Two equal rooms joined by three doors

The hard box 0 < x < 24, 0 < y < 10 has a thin hard wall at x = 12, open for 0 < y < 4, 5 < y < 7 and 8 < y < 9. Bound the lowest levels of the continuum −∇².

Bounds, including those on the lowest level's shift, are rounded outwards (lower ones down, upper ones up). Gaps and the shift come from the printed numbers.

Without the wall, the first levels are 169π²/14400 = 0.1158 and 61π²/3600 = 0.16723496. With the doors shut, the first is 61π²/3600 = 0.16723496. At energy E, the mode sin qy with q = mπ/10 has κ = √(q² − E), and with unit value at the wall and zero at both ends, its slope drops there by D = 2κ coth 12κ.

Weinstein's method lowers the levels by relaxing ψ = 0 on the wall to the single condition ∫gψ dy = 0. Take g = 12 on (4, 4.25), 6 on (4.25, 4.75), 11 on (4.75, 5), 9 on (7, 7.25), 3 on (7.25, 7.75), 5 on (7.75, 8), 3 on (9, 9.25) and 1 on (9.25, 10), so that G = ∫g sin qy dy = [12 cos(4q) − 6 cos(17q/4) + 5 cos(19q/4) − 11 cos(5q) + 9 cos(7q) − 6 cos(29q/4) + 2 cos(31q/4) − 5 cos(8q) + 3 cos(9q) − 2 cos(37q/4) − cos(10q)]/q. At E = 0.156:

m | κ | D | G | G²/D ≤
1 | 0.239382i | −1.7366 | 12.4850 | −89.75
2 | 0.488655 | 0.97733 | −2.7539 | 7.76
3 | 0.8557 | 1.711 | −3.478 | 7.07
4 | 1.19295 | 2.3859 | −5.3664 | 12.08
5 | 1.5203 | 3.041 | 2.984 | 2.93
6 | 1.843 | 3.686 | 8.831 | 21.16
7 | 2.1634 | 4.327 | −3.852 | 3.43
8 | 2.482 | 4.964 | −7.806 | 12.28
9 | 2.7997 | 5.599 | 4.407 | 3.47
10 | 3.1167 | 6.233 | 1.366 | 0.30

The later terms add at most 11.58, for a total of at most −7.69. A negative total means that the constraint removes the one level below E, so λ₁ ≥ 0.156. From above, let ψ solve −∇²ψ = Eψ in each room. Across the doors it is piecewise linear, with 0 at the ends and 6 at 2, 5 at 3.5, 5 at 5.5, 5 at 6, 4 at 6.5 and 1 at 8.5. Its transform is F = [11/3 sin(2q) + 28/3 sin(7q/2) − 10 sin(4q) − 10 sin(5q) + 10 sin(11q/2) + 2 sin(6q) + 6 sin(13q/2) − 8 sin(7q) − 2 sin(8q) + 4 sin(17q/2) − 2 sin(9q)]/q². At E = 0.159:

m | κ | D | F | F²D ≤
1 | 0.245569i | −2.4897 | 16.5758 | −684.0
2 | 0.4856 | 0.9712 | 8.841 | 76.0
3 | 0.8540 | 1.708 | 5.448 | 50.7
4 | 1.1917 | 2.383 | 6.869 | 112.5
5 | 1.5193 | 3.039 | −2.003 | 12.2
6 | 1.8423 | 3.6846 | −7.2726 | 194.9
7 | 2.1627 | 4.325 | 1.985 | 17.1
8 | 2.4814 | 4.963 | 3.842 | 73.3
9 | 2.799 | 5.598 | −2.429 | 33.1
10 | 3.116 | 6.232 | −0.946 | 5.6

The later terms add at most 67.0, for a total of at most −41.6. This has the sign of ∫|∇ψ|² − Eψ², so λ₁ ≤ 0.159. With several functions of each kind the sums become matrices, whose negative eigenvalues count the levels. The first row below starts afresh, with a constant g on each piece of wall and a single hat function in each door, and later rows subdivide these, most finely near the wall's tips. Levels that the first row already fixes to within 0.05% are left out.

functions g, ψ | λ₁ | λ₃ | λ₅ | λ₁'s gap/shift | time
3, 3 | 0.1562 to 0.1608 | 0.328 to 0.345 | 0.4441 to 0.4509 | 46% | 0.1 s
11, 11 | 0.1568 to 0.1580 | 0.3301 to 0.3340 | 0.4463 to 0.4480 | 12% | 0.2 s
22, 23 | 0.15720 to 0.15747 | 0.3312 to 0.3323 | 0.4467 to 0.4472 | 2.7% | 0.3 s
49, 50 | 0.157313 to 0.157339 | 0.3316 to 0.3318 | 0.4469 to 0.4470 | 0.26% | 0.8 s

The shift of λ₁ from the shut room is 0.009895 to 0.009922, and the table divides by the first. This shift is also the splitting from the lowest odd state, since that ignores the doors.